Free energy of the ternary alloy on the square lattice with second neighbours

The infinite square lattice with second neighbours has a site at each integer (x,y). Sites that differ by (1,0) or (0,1) share a bond of type 1, and those that differ by (1,−1) or (1,1) share a bond of type 2. Each site holds an atom a, b or c, at equal chemical potentials. aᵢ is 1 if site i holds a, [ab]ᵢⱼ is 1 if the two sites hold one a and one b, both are otherwise 0, and so on. The Boltzmann weight has a factor (1/2)^([ab]ᵢⱼ) for each bond of type 1, (1/3)^([ab]ᵢⱼ) for each bond of type 2 and (4/3)^([ac]ᵢⱼ) · (2/3)^([bc]ᵢⱼ) for each bond. Bound κ = lim Z^(1/N), where Z sums these weights on a rectangle of N sites with free boundaries. The free energy per site is −kT ln κ.

Bounds are rounded outwards (lower ones down, upper ones up), and the gaps between them come from the printed numbers.

Let λₙ and μₙ be the growth factors of Z per row on an open strip and on a cylinder, with rows of n sites. Building Z column by column instead uses a matrix S that is symmetric, because the weights are mirror symmetric. Rayleigh's principle for S, with half of a strip as trial vector, gives κ^(n−m) ≥ λₙ/λₘ for odd m < n, and tr Sⁿ gives κⁿ ≤ μₙ for even n (Calkin–Wilf).

Each growth factor is the top eigenvalue of a transfer matrix T. Rows equivalent under spatial symmetry form one class. Entry (i, j) sums the weights of all rows of class j that can follow one of class i.

Strip of 1, on a, b, c: 6T = [6 3 8; 3 6 4; 8 4 6] has the characteristic factor x³ − 18x² + 19x + 126, so λ₁ ≈ 2.7282.
Strip of 2, on aa, ab, ac, bb, bc, cc: 648T = [648 108 3072 18 256 2048; 108 117 640 108 320 512; 1152 240 3072 48 320 1152; 18 108 128 648 384 128; 192 240 640 288 384 288; 2048 512 3072 128 384 648] maps (188, 44, 176, 14, 41, 191) to (1069164, 250516, 1001632, 79928, 234080, 1089528), so 1069164/188 ≤ 648λ₂ ≤ 234080/41. Numerically, λ₂ ≈ 8.7863.
Cylinder of 2, joined both ways round, on aa, ab, ac, bb, bc, cc: 34992T = [34992 972 294912 108 4096 196608; 1944 2295 26624 1944 10240 24576; 82944 3744 307200 576 7680 82944; 108 972 2048 34992 9216 3072; 4608 5760 30720 10368 9984 10368; 196608 12288 294912 3072 9216 34992] maps (78, 8, 69, 1, 7, 78) to (38450284, 3997600, 34220352, 496632, 3414144, 38579616), so 3414144/7 ≤ 34992μ₂ ≤ 3997600/8. Numerically, μ₂ ≈ 14.147.

Each eigenvalue lies between a Rayleigh quotient and the largest ratio (Tv)ᵢ/vᵢ of a positive vector (Collatz–Wielandt), and what follows uses those enclosures unrounded, or the exact values. The table takes the best m, and gives the least gap so far in ln κ over the estimated entropy, Δ ≈ 0.673 per site.
n | m | κ ≥ | κ ≤ | gap/Δ | time
2 | 1 | 3.2205 | 3.7613 | 23% | <0.01 s
3 | 1 | 3.4392 | – | 13% | <0.01 s
4 | 3 | 3.6786 | 3.6825 | 0.16% | <0.01 s
5 | 3 | 3.6789 | – | 0.15% | <0.01 s
6 | 5 | 3.67901 | 3.67927 | 0.011% | 0.01 s
7 | 5 | 3.67903 | – | 0.0097% | <0.01 s
8 | 7 | 3.679039 | 3.679060 | 0.00085% | 0.1 s
9 | 7 | 3.679041 | – | 0.00077% | 0.1 s
10 | 9 | 3.6790422 | 3.6790441 | 7.7×10⁻⁵% | 1 s
11 | 9 | 3.6790424 | – | 6.9×10⁻⁵% | 1 s
12 | 11 | 3.67904258 | 3.67904278 | 8.1×10⁻⁶% | 13 s

Parity matters here: λ₅/λ₄ = 3.679126 exceeds κ and μ₃^(1/3) = 3.666 is below κ. The trial vector may also weight the states a, b, c along each side of the strip: (1, 0, 1) lifts √(λ₃/λ₁) from 3.4392 to 3.6750, and (1, 0, 1) lifts √(λ₅/λ₃) from 3.678907 to 3.679026.

Altogether 1.302652549 ≤ ln κ ≤ 1.302652605. With all weights raised to the powers 1 ∓ 0.0005, μ₁₂ gives κ ≤ 3.67788510 and κ ≤ 3.68020089. As ln κ is convex in that power, chords to κ ≥ 3.67904258 bound its slope, the mean log weight per site: 0.62932 ≤ ⟨ln w⟩ ≤ 0.62959. So the entropy has 0.67306 ≤ ln κ − ⟨ln w⟩ ≤ 0.67334.